The one-dimensional exponential model of [He–H–He]²⁺

Three electrons on a continuous line repel by w(r) = exp(−r/3), in atomic units. Fixed nuclei of charges 2, 1 and 2 at x = −1.5, 0 and 1.5 attract each with v(x) = −2 exp(−|x + 1.5|/3) − exp(−|x|/3) − 2 exp(−|x − 1.5|/3). E is the lowest doublet, and E′ the lowest quartet. Nuclear repulsion is not included.

Bounds, including those on v, orbital energies and Onsager's cost, are rounded outwards (lower ones down, upper ones up). Gaps and the percentage recovered come from the printed numbers.

Cutting the line at ±9 with Neumann conditions can only lower E, and v ≥ −0.275 outside. With one, two or three electrons out there, their repulsion dropped and the rest bounded as below, the energy is at least −5.609 − 0.275 = −5.884, −3.144 − 2 × 0.275 = −3.694 or −3 × 0.275 = −0.825. So a lower bound for |x| < 9 holds on the whole line, up to −5.884.

At the nuclei, v(0) = −2 exp(−0.5) − 1 − 2 exp(−0.5) = −3.426 and v(1.5) = −2 exp(−1) − exp(−0.5) − 2 = −3.342. Inside the cuts, orbitals 1 to 4 have energies of at least −3.1432, −2.6508, −2.0577, −1.5389. Dropping w gives E ≥ −2 × 3.1432 − 2.6508 = −8.9372.

Onsager: w is positive definite, so the three electrons with countercharges 0.9, 0.9 and 0.9 at −1.5, 0 and 1.5 have energy ≥ 0, self-terms included. In place of their repulsion, v becomes −1.1 exp(−|x + 1.5|/3) − 0.1 exp(−|x|/3) − 1.1 exp(−|x − 1.5|/3), at a cost of ½(3 + 0.9² + 0.9² + 0.9²)w(0) + 1.62w(1.5) + 0.81w(3) ≤ 3.996. The new levels inside the cuts give E ≥ −2 × 1.347 − 1.046 − 3.996 = −7.736, recovering 69% of w's effect (about 1.74).

A preliminary trial state gives E ≤ −7.19. Bazley's inequality w ≥ P[P(w + c)⁻¹P]⁻¹P − c holds for any projection P and shift c > 0. If P keeps the orbital products with energy under the cutoff −7.19 + 3c, all others stay at or above −7.19, and a finite matrix gives the bound. Projected singly, the pairs in the orbitals (1,1,2), even or odd under exchange, would trade means for harmonic means:
pair | number | ⟨w⟩ | 1/⟨1/(w + 0.15)⟩ − 0.15
(1,1) even | 1 | 0.710 | 0.667
(1,2) odd | 1.5 | 0.616 − 0.116 ≈ 0.500 | 0.468
(1,2) even | 0.5 | 0.616 + 0.116 ≈ 0.732 | 0.694
First order is about −8.9372 + 0.710 + 1.5 × 0.500 + 0.5 × 0.732 ≈ −7.111. The cutoff −6.74 keeps 17 doublets and gives −7.201. The best trial state's main configurations in the first eight orbitals have these uncertified weights.
orbitals | energy | in that matrix's lowest state | in the best trial state
(1,1,2) | −2 × 3.1432 − 2.6508 = −8.9372 | 0.9227 | 0.9188
(1,2,3) | −3.1432 − 2.6508 − 2.0577 = −7.8517 | 0.0518 | 0.0542
(1,1,4) | −2 × 3.1432 − 1.5389 = −7.8253 | 0.0249 | 0.0256
(2,3,3) | −2.6508 − 2 × 2.0577 = −6.7662 | 0.0003 | 0.0003
(1,3,4) | −3.1432 − 2.0577 − 1.5389 = −6.7398 | left out | 0.0003
all others | – | 0.0003 | 0.0008

Rayleigh–Ritz with walls at ±9 gives upper bounds, and gaps are relative to w's effect, 1.74.
c | cutoff | Neumann states | lower | upper | gap | time
0.15 | −6.74 | 17 | −7.2005 | −7.1931 | 0.43% | 50 ms
0.5 | −5.69 | 52 | −7.1966 | −7.1941 | 0.14% | 60 ms
1 | −4.19 | 167 | −7.19552 | −7.19462 | 0.052% | 0.099 s
2 | −1.19 | 751 | −7.19504 | −7.19476 | 0.016% | 0.47 s
At the fixed cutoff −4.19, c = 0.05 gives −7.19681, c = 0.5 gives −7.19590, c = 1 gives −7.19552 and c = 1.1 gives only the omitted states' −4.19 − 3 × 1.1 = −7.49. Altogether −7.19504 ≤ E ≤ −7.19476.

The same method encloses the other state.
state | bound without w (inside the cuts) | main orbitals and weight | lower | upper | minus E
lowest quartet | −7.8517 | (1,2,3), 93% | −6.473845 | −6.473816 | [0.720915, 0.721224]

Moving the three nuclei gives:
spacings | nuclear repulsion | that plus E | E′ − E
0.5, 0.5 | 4w(0.5) + 4w(1) = 6.2521 | [−2.12780, −2.12735] | [1.26794, 1.26854]
1, 1 | 4w(1) + 4w(2) = 4.9198 | [−2.91358, −2.91322] | [1.00730, 1.00778]
1.5, 1.5 | 4w(1.5) + 4w(3) = 3.8976404 | [−3.29740, −3.29711] | [0.720915, 0.721224]
2, 2 | 4w(2) + 4w(4) = 3.1081 | [−3.47077, −3.47043] | [0.47775, 0.47814]
3, 3 | 4w(3) + 4w(6) = 2.0129 | [−3.57496, −3.57460] | [0.18818, 0.18859]
The total falls at each step outwards.